Bounds on ground-state correlations in the Hubbard model on a two-dimensional net with 10-rings and four sites per cell at n = 1

Spin-½ electrons move on an infinite two-dimensional lattice with sites A, B, C and D in each cell. Each cell's bonds, with the far end's cell offset in brackets, are of three types:
  α: A–B, B–C
  β: B–D, B–D(0,1)
  γ: A–C(1,1)
Coordination numbers are 2 for A, C and D, and 4 for B.

  H = −Σ_bonds t T_ij + Σ_sites (U/2) q_i²,

with T_ij = Σ_σ (c†_iσ c_jσ + h.c.) and q_i = n_i − 1. Here t = 1 and U = 3. There is n = 1 electron per site, and e is the ground-state energy per site. What can be proved about ⟨q(A00)²⟩ and ⟨T(B00,D00)⟩ and about other local means, in any ground state averaged over the translations and point symmetries of H? Sites are named by position, so B10 is site B of cell (1,0).

Bounds and proved ranges are rounded outwards (lower ends down, upper ends up). Percentages and ratios come from the printed numbers.

Averaging also over spin rotations and the particle–hole symmetry changes none of the means bounded here. The state's expectation values (moments) have the given density, and obey four more kinds of constraint. Minimizing and maximizing a mean over all symmetric moments that do so is a semidefinite program, whose dual certifies the range.

Positivity: ⟨O†O⟩ ≥ 0 for every O on one bond, and for all linear combinations of the following. Operators are taken from windows: those of radius 0 to 3, counted in bonds, around the site B00 hold 1, 5, 9 and 17 sites. The largest supplies c_i; b_i. That of radius 2 supplies S_i; {n_i, n_i²}; c_i c_i; c†_i c_j; c_i c_j; q_i c_j; S_i c_j; c†_i c_j c_j; S_i S_j; S_i c_l. Here a pair i, j is a bond; l is two bonds from i; b_iσ = (2n_i,−σ − 1)c_iσ; S is the spin. Adjoints and all spin components are included. These involve 780 moments and give e ≥ −0.8197.

Energy: a ground state lies below every trial state. Uncorrelated sites, filled at random so as to minimize just the on-site terms, have energy 0. A Hartree–Fock state in a doubled cell (local spins up to 0.35, hardly any net spin) gives e ≤ −0.6917. Separate strips holding 14/15 of the bonds, in matrix-product states of bond dimension 120, give e ≤ −0.7234. So the moments' energy is held below −0.7234.

Stationarity: ⟨[H, O]⟩ = 0 for every number-conserving O. A search among O of low degree gave 33 independent equations with no new moments, raising the bound to −0.8165. Of five simple examples, the three most violated without stationarity follow. We write P_ij = c†_i↑ c†_i↓ c_j↓ c_j↑ + h.c., X_ij = Σ_σ (c†_iσ c_jσ + h.c.)(n_i,−σ − ½), Y_ij = Σ_σ (c†_iσ c_jσ + h.c.)(n_i,−σ − n_j,−σ)², S_ij = ½ c†_i σ c_j + h.c. (σ being the Pauli matrices) and R_kij = c†_k↑ c†_k↓ (c_i↓ c_j↑ + c_j↓ c_i↑) + h.c.
O = Σ_σ (n_i,−σ − ½) c†_iσ c_jσ − h.c., with i = C11, j = A00, gives after merging equivalent terms
  −1 + 2⟨q(A00)²⟩ + ⟨X(A00,B11)⟩ − ⟨q(A00) q(C11)⟩ + 4⟨S(A00)·S(C11)⟩ + 2⟨P(A00,C11)⟩ + 1.5⟨Y(A00,C11)⟩ − 0.5⟨q(C11) T(A00,B11)⟩ + 2⟨S(C11)·S(A00,B11)⟩ + ⟨R(C11,A00,B11)⟩ = 0.
Without stationarity, the moments found at the lowest and highest ⟨q(A00)²⟩ make it −2.18 and 2.05.
O = Σ_σ (n_i,−σ − ½) c†_iσ c_jσ − h.c., with i = A00, j = B00, gives after merging equivalent terms
  −1 + 2⟨q(A00)²⟩ − ⟨q(A00) q(B00)⟩ + 4⟨S(A00)·S(B00)⟩ + 2⟨P(A00,B00)⟩ + 1.5⟨Y(A00,B00)⟩ + ⟨X(A00,C00)⟩ + 2⟨X(A00,D00)⟩ − 0.5⟨q(A00) T(B00,C11)⟩ + 2⟨S(A00)·S(B00,C11)⟩ + ⟨R(A00,B00,C11)⟩ = 0.
Without stationarity, the moments found at the lowest and highest ⟨q(A00)²⟩ make it −0.90 and 0.63.
O = Σ_σ (n_i,−σ − ½) c†_iσ c_jσ − h.c., with i = B00, j = A00, gives after merging equivalent terms
  −1 + 2⟨q(B00)²⟩ − ⟨q(A00) q(B00)⟩ + 4⟨S(A00)·S(B00)⟩ + 2⟨P(A00,B00)⟩ + 1.5⟨Y(A00,B00)⟩ + ⟨X(B00,C11)⟩ − 0.5⟨q(B00) T(A00,C00)⟩ + 2⟨S(B00)·S(A00,C00)⟩ + ⟨R(B00,A00,C00)⟩ − ⟨q(B00) T(A00,D00)⟩ + 4⟨S(B00)·S(A00,D00)⟩ + 2⟨R(B00,A00,D00)⟩ = 0.
Without stationarity, the moments found at the lowest and highest ⟨q(A00)²⟩ make it −0.50 and 0.01.

Stability: the state is a ground state of H − μN for some chemical potential μ, so ⟨O†[H − μN, O]⟩ ≥ 0. This is imposed for linear combinations of one-site operators from the window of radius 2. Particle–hole symmetry allows μ = 0, so they may add or remove particles. For Hermitian O it is the sum rule ⟨[O, [H, O]]⟩ ≥ 0:
  O = q(A00) gives ⟨T(A00,B00)⟩ + ⟨T(A00,C11)⟩ ≥ 0.

The table has the proved ranges as constraints are added, and then as some are weakened again.
constraints | ⟨q(A00)²⟩ | ⟨T(B00,D00)⟩ | seconds
single bonds and energy | 0.000 to 0.908 | −0.609 to 2.000 | 0.1
positivity and energy | 0.082 to 0.496 | 0.432 to 1.251 | 3
+ stationarity | 0.163 to 0.377 | 0.526 to 1.174 | 3
+ stability | 0.163 to 0.376 | 0.526 to 1.173 | 4
all four, with the mean-field ceiling −0.6917 | 0.143 to 0.397 | 0.428 to 1.180 | 4
no energy ceiling | 0.023 to 0.418 | 0.103 to 1.184 | 4
no energy ceiling and no stability | 0.000 to 1.000 | −1.192 to 1.194 | 3
For ⟨q(A00)²⟩, stationarity narrows the range by 48%. With no ceiling it is 1.9 times as wide, and there stability cuts 61% of the range. For ⟨T(B00,D00)⟩, stationarity narrows the range by 21%. With no ceiling it is 1.7 times as wide, and there stability cuts 55% of the range.

With all constraints, the proved ranges are these, beside uncertified values.
mean | bonds apart | proved range | best trial state | mean field
⟨q(A00)²⟩ | 0 | 0.163 to 0.376 | 0.253 | 0.292
⟨q(D00)²⟩ | 0 | 0.110 to 0.430 | 0.221 | 0.254
⟨q(B00)²⟩ | 0 | 0.247 to 0.457 | 0.323 | 0.406
⟨T(B00,D00)⟩ | 1 | 0.526 to 1.173 | 0.847 | 0.891
⟨T(A00,B00)⟩ | 1 | 0.377 to 1.124 | 0.711 | 0.852
⟨T(A00,C11)⟩ | 1 | 0.717 to 1.602 | 1.353 | 1.145
⟨S(A00)·S(C11)⟩ | 1 | −0.561 to −0.082 | −0.423 | −0.227
⟨S(B00)·S(D00)⟩ | 1 | −0.341 to 0.013 | −0.202 | −0.150
⟨S(A00)·S(B00)⟩ | 1 | −0.303 to 0.074 | −0.116 | −0.138
⟨S(D00)·S(D01)⟩ | 2 | −0.569 to 0.210 | 0.069 | 0.125
⟨q(A00) q(C11)⟩ | 1 | −0.238 to −0.032 | −0.151 | −0.164
⟨q(A00) q(B00)⟩ | 1 | −0.175 to 0.042 | −0.052 | −0.091
⟨q(B00) q(D00)⟩ | 1 | −0.197 to 0.022 | −0.081 | −0.099
⟨q(A00) q(D00)⟩ | 2 | −0.133 to 0.119 | −0.007 | −0.005
⟨q(B00) q(B01)⟩ | 2 | −0.190 to 0.173 | −0.005 | −0.001
⟨q(D00) q(D01)⟩ | 2 | −0.222 to 0.198 | −0.007 | −0.007

The sign of the spin correlation is antiferromagnetic for ⟨S(A00)·S(C11)⟩, and left open for ⟨S(B00)·S(D00)⟩, ⟨S(A00)·S(B00)⟩ and ⟨S(D00)·S(D01)⟩. The ranges exclude none of the mean-field values. The energy itself is known to 13% of the 0.7234 gained over the uncorrelated sites: −0.8165 ≤ e ≤ −0.7234.